Counting the bound states of the well sech(r)/r

In the continuum in three dimensions, H = −∇² + V(r) (ħ = 1, mass ½), with V(r) = −150 sech(r)/r. For E = 0, −60 and −200, limit the number N(ℓ) of levels below E with angular momentum ℓ, and the total Σ(2ℓ + 1)N(ℓ).

Limits and their constants are rounded outwards to the digits shown (lower ones down, upper ones up), before being turned into whole counts. The tables' limits and the percentages come from the printed numbers.

In t = ln r, N(ℓ) counts the levels of −d²/dt² − q below −λ², where λ = ℓ + ½ and q = r²(E − V). At E = 0, q = 150r sech(r), which peaks at r ≈ 1.2. As q ≤ 99.42 ≤ 10.5², only ℓ ≤ 9 can count (Hardy). Each nodal interval needs its own share of ∫q₊^p dt, where q₊ = max(q, 0) (Bargmann for p = 1, otherwise Glaser–Martin–Grosse–Thirring):
∫q₊ dt ≈ 235.62, times 1/2, gives N ≤ 117.9/λ
∫q₊² dt ≈ 15596, times 3/16, gives N ≤ 2925/λ³
∫q₊⁴ dt ≈ 1.0550×10⁸, times 945/8192, gives N ≤ 12171000/λ⁷
∫√q₊ dt ≈ 36.976, times 2/π, gives N ≤ 23.54, as V is monotonic (Calogero–Cohn)
Solvable wells in t, with y ∝ r^b, give both limits. Morse's c + A(2y − y²) has ⌈(√A − √(λ² − c))/|b| − ½⌉ levels. Pöschl and Teller's c + Ay/(1 + y)² has ⌈(√(A + b²/4) − 2√(λ² − c))/b − ½⌉ levels. A negative count means none. Interval arithmetic proves:
(a) Aimed at ℓ = 6, y = (r/1.3)^(2/3) allows q ≥ −36.43 + 130(2y − y²), so N ≥ ⌈16.602 − 3√(λ² + 36.43)/2⌉.
(b) Aimed at ℓ = 0, y = r/1.3 allows q ≥ 96(2y − y²), so N ≥ ⌈9.297 − λ⌉.
(c) Aimed at ℓ = 6, y = (r/1.1)² allows q ≤ 21.78 + 332y/(1 + y)², so N ≤ ⌈8.625 − √(λ² − 21.78)⌉ for λ² > 21.78.
(d) Aimed at ℓ = 0, y = (r/0.87)^(5/4) allows q ≤ 0.09 + 440y/(1 + y)², so N ≤ ⌈16.289 − 8√(λ² − 0.09)/5⌉.
The table has the three integral limits that depend on λ, which are to be rounded down, and the lettered ones, which are to be rounded up. Then come the range that all the limits prove, Calogero and Cohn's included, and the true N from a validated node count.
ℓ | p=1 | p=2 | p=4 | (a) | (b) | (c) | (d) | proved | N
0 | 235.8 | 23400 | 1560000000 | 7.51 | 8.79 | none | 15.65 | 9–16 | 11
1 | 78.6 | 867 | 713000 | 7.27 | 7.79 | none | 13.94 | 8–14 | 10
2 | 47.2 | 188 | 20000 | 6.80 | 6.79 | none | 12.32 | 7–13 | 9
3 | 33.7 | 68.3 | 1900 | 6.13 | 5.79 | none | 10.71 | 7–11 | 8
4 | 26.2 | 32.1 | 326 | 5.30 | 4.79 | none | 9.11 | 6–10 | 6
5 | 21.5 | 17.6 | 79.95 | 4.35 | 3.79 | 5.72 | 7.51 | 5–6 | 5
6 | 18.2 | 10.7 | 24.9 | 3.29 | 2.79 | 4.11 | 5.91 | 4–5 | 4
7 | 15.8 | 6.94 | 9.12 | 2.16 | 1.79 | 2.76 | 4.30 | 3 | 3
8 | 13.9 | 4.77 | 3.80 | 0.96 | 0.79 | 1.53 | 2.70 | 1–2 | 2
9 | 12.5 | 3.42 | 1.75 | −0.29 | −0.21 | 0.36 | 1.10 | 0–1 | 1
The total, 401, is bracketed by 9 + 24 + 35 + 49 + 54 + 55 + 52 + 45 + 17 = 340 and 16 + 42 + 65 + 77 + 90 + 66 + 65 + 45 + 34 + 19 = 519. For ℓ ≤ 9, Bargmann alone allows 2308, and all the integrals 1052. Numerically, as λ rises from ½, N drops at λ ≈ 1.147, 1.988, 2.826, 3.662, 4.499, 5.337, 6.177, 7.019, 7.862, 8.708 and 9.554. These have Σλ ≈ 58.779 and Σλ³ ≈ 2924.0, which are 50% and 99.97% of their Lieb–Thirring limits, 117.9 and 2925.

At E = −60, q = 150r sech(r) − 60r², which peaks at r ≈ 0.65 and vanishes at 1.28. As q ≤ 54.65 ≤ 7.5², only ℓ ≤ 6 can count. The integrals are about 105.11, 3806.3, 7769400 and 22.534, so N ≤ 52.56/λ, 713.7/λ³, 896300/λ⁷ and 14.35.
(a) Aimed at ℓ = 4, y = r/0.65 allows q ≥ −3.99 + 58(2y − y²), so N ≥ ⌈7.115 − √(λ² + 3.99)⌉.
(b) Aimed at ℓ = 0, y = r/0.6 allows q ≥ −0.05 + 46(2y − y²), so N ≥ ⌈6.282 − √(λ² + 0.05)⌉.
(c) Aimed at ℓ = 4, y = (r/0.53)^(5/2) allows q ≤ 13.09 + 200y/(1 + y)², so N ≤ ⌈5.179 − 4√(λ² − 13.09)/5⌉ for λ² > 13.09.
(d) Aimed at ℓ = 0, y = (r/0.6)^(3/4) allows q ≤ 56(2y − y²), so N ≤ ⌈9.478 − 4λ/3⌉.
ℓ | p=1 | p=2 | p=4 | (a) | (b) | (c) | (d) | proved | N
0 | 105.2 | 5710 | 115000000 | 5.05 | 5.73 | none | 8.82 | 6–9 | 7
1 | 35.1 | 212 | 52500 | 4.61 | 4.76 | none | 7.48 | 5–8 | 6
2 | 21.1 | 45.7 | 1470 | 3.91 | 3.77 | none | 6.15 | 4–7 | 5
3 | 15.1 | 16.7 | 140 | 3.08 | 2.77 | none | 4.82 | 4–5 | 4
4 | 11.7 | 7.84 | 23.99 | 2.19 | 1.77 | 3.04 | 3.48 | 3–4 | 3
5 | 9.56 | 4.29 | 5.89 | 1.26 | 0.77 | 1.87 | 2.15 | 2 | 2
6 | 8.09 | 2.60 | 1.83 | 0.31 | −0.23 | 0.86 | 0.82 | 1 | 1
The total, 140, is bracketed by 6 + 15 + 20 + 28 + 27 + 22 + 13 = 131 and 9 + 24 + 35 + 35 + 36 + 22 + 13 = 174.

At E = −200, q = 50r(3 sech(r) − 4r), which peaks at r ≈ 0.32 and vanishes at 0.624. As q ≤ 25.17 ≤ 5.5², only ℓ ≤ 4 can count. The integrals are about 49.120, 819.99, 354880 and 15.475, so N ≤ 24.56/λ, 153.8/λ³, 40940/λ⁷ and 9.86.
(a) Aimed at ℓ = 3, y = r/0.32 allows q ≥ −3.84 + 29(2y − y²), so N ≥ ⌈4.885 − √(λ² + 3.84)⌉.
(b) Aimed at ℓ = 0, y = r/0.3 allows q ≥ −0.42 + 24(2y − y²), so N ≥ ⌈4.398 − √(λ² + 0.42)⌉.
(c) Aimed at ℓ = 3, y = r/0.35 allows q ≤ 1.85 + 24(2y − y²), so N ≤ ⌈4.399 − √(λ² − 1.85)⌉ for λ² > 1.85.
(d) Aimed at ℓ = 0, y = r/0.38 allows q ≤ 0.14 + 28(2y − y²), so N ≤ ⌈4.792 − √(λ² − 0.14)⌉.
ℓ | p=1 | p=2 | p=4 | (a) | (b) | (c) | (d) | proved | N
0 | 49.2 | 1240 | 5250000 | 2.86 | 3.57 | none | 4.47 | 4–5 | 4
1 | 16.4 | 45.6 | 2400 | 2.41 | 2.76 | 3.77 | 3.34 | 3–4 | 3
2 | 9.83 | 9.85 | 67.1 | 1.70 | 1.81 | 2.31 | 2.33 | 2–3 | 2
3 | 7.02 | 3.59 | 6.37 | 0.87 | 0.83 | 1.18 | 1.32 | 1–2 | 1
4 | 5.46 | 1.69 | 1.10 | −0.03 | −0.15 | 0.11 | 0.31 | 0–1 | 0
The total, 30, is bracketed by 4 + 9 + 10 + 7 = 30 and 5 + 12 + 15 + 14 + 9 = 55.